Sharing the kinetic energy among the terms of the potential √r + r³

In the continuum in three dimensions, H = −∇² + V(r) (ħ = 1, mass ½), with V(r) = √r + r³. Bound the lowest level E for ℓ = 1, ℓ = 3 and ℓ = 5 by splitting H into two one-term problems. Errors, in brackets, are relative to the kinetic energy.

Bounds are rounded outwards (lower ones down, upper ones up), and the scaled levels ε are rounded down. Errors come from the printed numbers.

Give each term a share x of T = −∇². The lowest level of a sum is at least the sum of the lowest levels, which by scaling are x^(1/5) ε for √r and x^(3/5) ε for r³. Each ε is the level for coefficients of unit size. It depends on λ, where the centrifugal term is (λ² − ¼)/r². Validated node counts bound ε from below. The best shares make ⟨T⟩ equal in the pieces' own ground states. Next, λ²/r² can have its own shares y, so that a piece's kinetic part is proportional to x(−d²/dr² − 1/(4r²)) + yλ²/r², and its own λ is λ√(y/x). The best y make the pieces agree on ⟨1/r²⟩ too. Moments are uncertified, as is a piece's slack, which is its energy in the true state minus its lowest level. Errors are measured from the middle of the true level's interval.

For ℓ = 1, λ = 1.5, and the true level has 7.287433 < E < 7.287434, ⟨T⟩ ≈ 3.83 and ⟨1/r²⟩ ≈ 0.990. With ε = 2.30049 and 6.19185, equal shares give 2.003 + 4.085, or E ≥ 6.08 (32%), and ⟨T⟩ ≈ 0.801 and 4.90. Shares 0.0708 and 0.9292 give 1.35465 + 5.92497, or E ≥ 7.2796 (0.20%), with ⟨T⟩ ≈ 3.83 and 3.83, and ⟨1/r²⟩ ≈ 1.11 and 0.982. With both kinds of share:
term | x | y | own λ | ε | level | ⟨1/r²⟩ | share of slack
√r | 0.049 | 0.0872 | 2.0010 | 2.48894 | 1.36161 | 0.991 | 95%
r³ | 0.951 | 0.9128 | 1.4696 | 6.10491 | 5.92363 | 0.990 | 5%
This sums to E ≥ 7.2852 (0.058%), so y removes 71% of the error. The radial function r exp(−½(r/b)²) has ⟨H⟩ ≈ 2.5/b² + 1.20989√b + 4.51352b³. At b = 0.807 that is 3.8388 + 1.0869 + 2.3721, so E ≤ 7.298 (0.28%). The radial function r exp(−½(r/b)^2.2) has ⟨H⟩ ≈ 3.023014/b² + 1.157955√b + 3.375027b³. At b = 0.889 that is 3.825046 + 1.091799 + 2.371278, so E ≤ 7.28813 (0.018%).

For ℓ = 3, λ = 3.5, and the true level has 13.534419 < E < 13.534420, ⟨T⟩ ≈ 7.49 and ⟨1/r²⟩ ≈ 0.466. With ε = 2.95445 and 12.2734, equal shares give 2.572 + 8.097, or E ≥ 10.66 (38%), and ⟨T⟩ ≈ 1.03 and 9.72. Shares 0.0418 and 0.9582 give 1.56571 + 11.96296, or E ≥ 13.5286 (0.078%), with ⟨T⟩ ≈ 7.49 and 7.49, and ⟨1/r²⟩ ≈ 0.498 and 0.465. With both kinds of share:
term | x | y | own λ | ε | level | ⟨1/r²⟩
√r | 0.025 | 0.0472 | 4.8092 | 3.28606 | 1.571316 | 0.466
r³ | 0.975 | 0.9528 | 3.4599 | 12.1454 | 11.962297 | 0.466
This sums to E ≥ 13.53361 (0.011%), so y removes 86% of the error. The radial function r³ exp(−½(r/b)^2.2) has ⟨H⟩ ≈ 5.691701/b² + 1.347531√b + 7.225917b³. At b = 0.872 that is 7.485298 + 1.258337 + 4.791179, so E ≤ 13.53482 (0.0053%).

For ℓ = 5, λ = 5.5, and the true level has 20.285356 < E < 20.285357, ⟨T⟩ ≈ 11.5 and ⟨1/r²⟩ ≈ 0.316. With ε = 3.44244 and 18.9161, equal shares give 3.00 + 12.48, or E ≥ 15.4 (42%), and ⟨T⟩ ≈ 1.20 and 15.0. Shares 0.0297 and 0.9703 give 1.70380 + 18.57698, or E ≥ 20.2807 (0.040%), with ⟨T⟩ ≈ 11.5 and 11.5, and ⟨1/r²⟩ ≈ 0.331 and 0.316. With both kinds of share:
term | x | y | own λ | ε | level | ⟨1/r²⟩
√r | 0.017 | 0.0323 | 7.5812 | 3.85912 | 1.708355 | 0.317
r³ | 0.983 | 0.9677 | 5.4570 | 18.7687 | 18.576603 | 0.316
This sums to E ≥ 20.28495 (0.0035%), so y removes 91% of the error. The radial function r⁵ exp(−½(r/b)^2.2) has ⟨H⟩ ≈ 8.471673/b² + 1.4750218√b + 11.734104b³. At b = 0.859 that is 11.481083 + 1.367083 + 7.437542, so E ≤ 20.28571 (0.0031%).